Partition function of an Ising spin glass on a sawtooth ring of 9 triangles

Spins σ = ±1 on sites a to r have H = −ΣJσσ′ over 27 bonds.
J = 1: ab, ac, ce, de, fg, gh, ij, ik, jk, km, mn, mo, oq, qr
J = −1: aq, ar, bc, cd, ef, eg, gi, hi, kl, lm, no, op, pq
Bound ln Z at kT = 1.

Bounds are rounded outwards (lower ones down, upper ones up), and the gaps between them come from the printed numbers.

As a trial state, keep only the tree ab, aq, bc, cd, ce, ef, eg, gh, gi, ik, jk, kl, km, mn, oq, pq, qr. Correlations multiply along it, with t = tanh(1) = 0.7616, so the other bonds' J⟨σσ⟩ are: ac via b, −t²; ar via q, t²; de via c, −t²; fg via e, t²; hi via g, t²; ij via k, t²; lm via k, t²; mo via kigecbaq, t⁹; no via mkigecbaq, −t¹⁰; op via q, t². Gibbs–Bogoliubov adds (4t² + t⁹ − t¹⁰)/T to 18 ln 2 + 17 ln cosh(1), so ln Z ≥ 22.191. Retuning the tree's correlations gives 23.824, with cd moving most, to −0.39.

If a random tree contains each bond with probability ρ, then H is the mean of tree models with couplings J/ρ, and convexity bounds ln Z from above. With the two trees
ab, aq, ar, bc, de, ef, fg, gi, hi, ij, jk, kl, lm, mo, no, op, oq
ab, ac, ar, cd, ce, ef, eg, gh, hi, ij, ik, km, lm, mn, mo, pq, qr
equally likely, ln Z ≤ 18 ln 2 + 7 ln cosh(1) + 10 ln cosh(2) ≤ 28.764. Over all 118,098 spanning trees, ρ is the effective resistance: 16/27 on ac, aq, ce, eg, gi, ik, km, mo, oq; 35/54 on ab, ar, bc, cd, de, ef, fg, gh, hi, ij, jk, kl, lm, mn, no, op, pq, qr. That gives 28.394.

Any n sites can hold Σρ ≤ n − 1, and within that limit the best ρ evens out |J|/ρ. The densest part is the whole graph, with Σ|J| = 27 for 17 tree bonds. So ln Z ≤ 18 ln 2 + 17 ln cosh(27/17) ≤ 28.389, whatever the signs.

Splitting Z by the relative signs of some spins merges them into one, which feels the sum of their fields. Each line bounds one branch's ln Z with its own best ρ, after any constant ΣJσσ′/T among the merged spins.
a = b: field −q − r; 1 + 17 ln 2 + 16 ln cosh(3/2) ≤ 26.4706
a = −b: field 2c − q − r; −1 + 17 ln 2 + ln cosh(2) + 15 ln cosh(8/5) ≤ 26.3106
a = b = r: field 0; 16 ln 2 + 14 ln cosh(3/2) ≤ 23.0666
a = b = −r: field −2q; 2 + 16 ln 2 + ln cosh(2) + 14 ln cosh(3/2) ≤ 26.3916
a = −b = r: field 2c; −2 + 16 ln 2 + ln cosh(2) + 14 ln cosh(3/2) ≤ 22.3916
a = −b = −r: field 2c − 2q; 16 ln 2 + 2 ln cosh(2) + 13 ln cosh(21/13) ≤ 26.2335
a = b = r = q: field o − p; 15 ln 2 + 14 ln cosh(3/2) ≤ 22.374
a = b = r = −q: field −o + p; 15 ln 2 + 14 ln cosh(3/2) ≤ 22.374
a = b = −r = q: field o − p; 15 ln 2 + 14 ln cosh(3/2) ≤ 22.374
a = b = −r = −q: field −o + p; 4 + 15 ln 2 + 14 ln cosh(3/2) ≤ 26.374
a = −b = r = q: field 2c + o − p; −2 + 15 ln 2 + ln cosh(2) + 13 ln cosh(21/13) ≤ 22.216
a = −b = r = −q: field 2c − o + p; −2 + 15 ln 2 + ln cosh(2) + 13 ln cosh(21/13) ≤ 22.216
a = −b = −r = q: field 2c + o − p; −2 + 15 ln 2 + ln cosh(2) + 13 ln cosh(21/13) ≤ 22.216
a = −b = −r = −q: field 2c − o + p; 2 + 15 ln 2 + ln cosh(2) + 13 ln cosh(21/13) ≤ 26.216
The table sums Z over these branches and those of further splits, giving each its own retuned tree for the lower bound. The spins are picked greedily for the upper bound, in an untimed search. Gaps are relative to ln Z − 18 ln 2, which by enumeration is 12.135.
spins merged | ln Z ≥ | ln Z ≤ | gap | time
ab | 24.049 | 27.087 | 25% | 0.2 s
abr | 24.063 | 27.038 | 25% | 0.3 s
abrq | 24.100 | 27.045 | 24% | 0.5 s
abrqp | 24.084 | 26.996 | 24% | 1 s
abrqpo | 24.122 | 27.002 | 24% | 2 s
abrqpon | 24.332 | 25.878 | 13% | 3 s
abrqponc | 24.376 | 26.011 | 13% | 6 s

Of nine rings of 3 bonds, abc, cde and mno are frustrated. Enumeration gives the levels −21 (×26), −17 (×522), −13 (×4104), −9 (×18472), … and ln Z = 24.612. Bethe's choice ρ = 1 gives 24.189, which the bounds already show to be too low. At other temperatures, without branching, ln Z is bounded as follows.
T | tree ≥ | exact | reweighted ≤
4 | 13.09 | 13.35 | 13.79
2 | 15.35 | 15.97 | 17.36
1/2 | 44.19 | 45.26 | 54.73
1/4 | 86.08 | 87.26 | 108.70